Lehmann's and Ritz's bounds from two functions for a quadratic-plus-quartic potential in two dimensions

(a) A particle in two dimensions has H = −∇² + V with V = 2r⁴ − r² (ħ²/2m = 1). E₀ < E₁ < … are its levels with angular momentum ℓ = 1. Enclose E₀ and E₁ with 2 × 2 matrices.
(b) As in (a), with ℓ = 2.

Bounds, including those on roots, are rounded outwards (lower ones down, upper ones up). Percentage gaps come from the rounded numbers as printed.

(a) Writing ψ = re^(iθ)f(r) makes f a radial function in 4 dimensions, with ∇²f = f″ + 3f′/r and weight r³.

The harmonic potential V₀ = 9r² has levels eₙ = 3(4n + 4). Since
  V − V₀ + 25/2 = 2r⁴ − 10r² + 25/2 = 2(r² − 5/2)² ≥ 0
min–max gives E₂ ≥ 36 − 25/2 = 47/2.

Put K = H − 47/2, and take χ₁ = φ = e^(−3r²/2) and χ₂ = r²φ. Then Kχ₁ = (2r⁴ − 10r² − 23/2)φ and Kχ₂ = (2r⁶ − 10r⁴ + r²/2 − 8)φ. Averaging over the normalized φ², ⟨rⁿ⁺²⟩/⟨rⁿ⟩ = (n + 4)/6, so ⟨r²⟩ = 2/3, ⟨r⁴⟩ = 2/3, ⟨r⁶⟩ = 8/9, ⟨r⁸⟩ = 40/27, ⟨r¹⁰⟩ = 80/27 and ⟨r¹²⟩ = 560/81. Then
  A₁₁ = (χ₁, Kχ₁) = ⟨2r⁴ − 10r² − 23/2⟩ = 4/3 − 20/3 − 23/2 = −101/6
  A₁₂ = (χ₁, Kχ₂) = ⟨2r⁶ − 10r⁴ + r²/2 − 8⟩ = 16/9 − 20/3 + 1/3 − 8 = −113/9
  A₂₂ = (χ₂, Kχ₂) = ⟨2r⁸ − 10r⁶ + r⁴/2 − 8r²⟩ = 80/27 − 80/9 + 1/3 − 16/3 = −295/27
  B₁₁ = (Kχ₁, Kχ₁) = ⟨4r⁸ − 40r⁶ + 54r⁴ + 230r² + 529/4⟩ = 160/27 − 320/9 + 36 + 460/3 + 529/4 = 31531/108
  B₁₂ = (Kχ₁, Kχ₂) = ⟨4r¹⁰ − 40r⁸ + 78r⁶ + 94r⁴ + 297r²/4 + 92⟩ = 320/27 − 1600/27 + 208/3 + 188/3 + 99/2 + 92 = 12209/54
  B₂₂ = (Kχ₂, Kχ₂) = ⟨4r¹² − 40r¹⁰ + 102r⁸ − 42r⁶ + 641r⁴/4 − 8r² + 64⟩ = 2240/81 − 3200/27 + 1360/9 − 112/3 + 641/6 − 16/3 + 64 = 30523/162
and the overlaps are S = [[1, 2/3], [2/3, 2/3]]. A is negative definite, with determinant 473/18.

Write E = 47/2 − s. Ritz's det(A + sS) = 0 is 12s² − 292s + 1419 = 0, with roots of at least 17.6235 and 6.7097. Lehmann's det(B + sA) = 0 is 459756s² − 11968260s + 68062627 = 0, with roots of at most 17.639 and 8.3929. The latter is Ritz's method for 1/K on the vectors Kχ, and gives lower bounds on E₀ and E₁, since K has no third negative level.

So 5.8610 ≤ E₀ ≤ 5.8765 and 15.1071 ≤ E₁ ≤ 16.7903, gaps of 0.15% and 17% of the numerical spacing. The uncertified numerical values are 5.86926 and 16.01045.

(b) Writing ψ = r²e^(2iθ)f(r) makes f a radial function in 6 dimensions, with ∇²f = f″ + 5f′/r and weight r⁵.

The harmonic potential V₀ = 9r² has levels eₙ = 3(4n + 6). Since
  V − V₀ + 25/2 = 2r⁴ − 10r² + 25/2 = 2(r² − 5/2)² ≥ 0
min–max gives E₂ ≥ 42 − 25/2 = 59/2.

Put K = H − 59/2, and take χ₁ = φ = e^(−3r²/2) and χ₂ = r²φ. Then Kχ₁ = (2r⁴ − 10r² − 23/2)φ and Kχ₂ = (2r⁶ − 10r⁴ + r²/2 − 12)φ. Averaging over the normalized φ², ⟨rⁿ⁺²⟩/⟨rⁿ⟩ = (n + 6)/6, so ⟨r²⟩ = 1, ⟨r⁴⟩ = 4/3, ⟨r⁶⟩ = 20/9, ⟨r⁸⟩ = 40/9, ⟨r¹⁰⟩ = 280/27 and ⟨r¹²⟩ = 2240/81. Then
  A₁₁ = (χ₁, Kχ₁) = ⟨2r⁴ − 10r² − 23/2⟩ = 8/3 − 10 − 23/2 = −113/6
  A₁₂ = (χ₁, Kχ₂) = ⟨2r⁶ − 10r⁴ + r²/2 − 12⟩ = 40/9 − 40/3 + 1/2 − 12 = −367/18
  A₂₂ = (χ₂, Kχ₂) = ⟨2r⁸ − 10r⁶ + r⁴/2 − 12r²⟩ = 80/9 − 200/9 + 2/3 − 12 = −74/3
  B₁₁ = (Kχ₁, Kχ₁) = ⟨4r⁸ − 40r⁶ + 54r⁴ + 230r² + 529/4⟩ = 160/9 − 800/9 + 72 + 230 + 529/4 = 13073/36
  B₁₂ = (Kχ₁, Kχ₂) = ⟨4r¹⁰ − 40r⁸ + 78r⁶ + 86r⁴ + 457r²/4 + 138⟩ = 1120/27 − 1600/9 + 520/3 + 344/3 + 457/4 + 138 = 43627/108
  B₂₂ = (Kχ₂, Kχ₂) = ⟨4r¹² − 40r¹⁰ + 102r⁸ − 58r⁶ + 961r⁴/4 − 12r² + 144⟩ = 8960/81 − 11200/27 + 1360/3 − 1160/9 + 961/3 − 12 + 144 = 38279/81
and the overlaps are S = [[1, 1], [1, 4/3]]. A is negative definite, with determinant 15827/324.

Write E = 59/2 − s. Ritz's det(A + sS) = 0 is 108s² − 2916s + 15827 = 0, with roots of at least 19.475 and 7.524. Lehmann's det(B + sA) = 0 is 189924s² − 5386252s + 32790113 = 0, with roots of at most 19.512 and 8.849.

So 9.988 ≤ E₀ ≤ 10.025 and 20.651 ≤ E₁ ≤ 21.976, gaps of 0.32% and 12% of the numerical spacing. The uncertified numerical values are 10.0012 and 21.4250.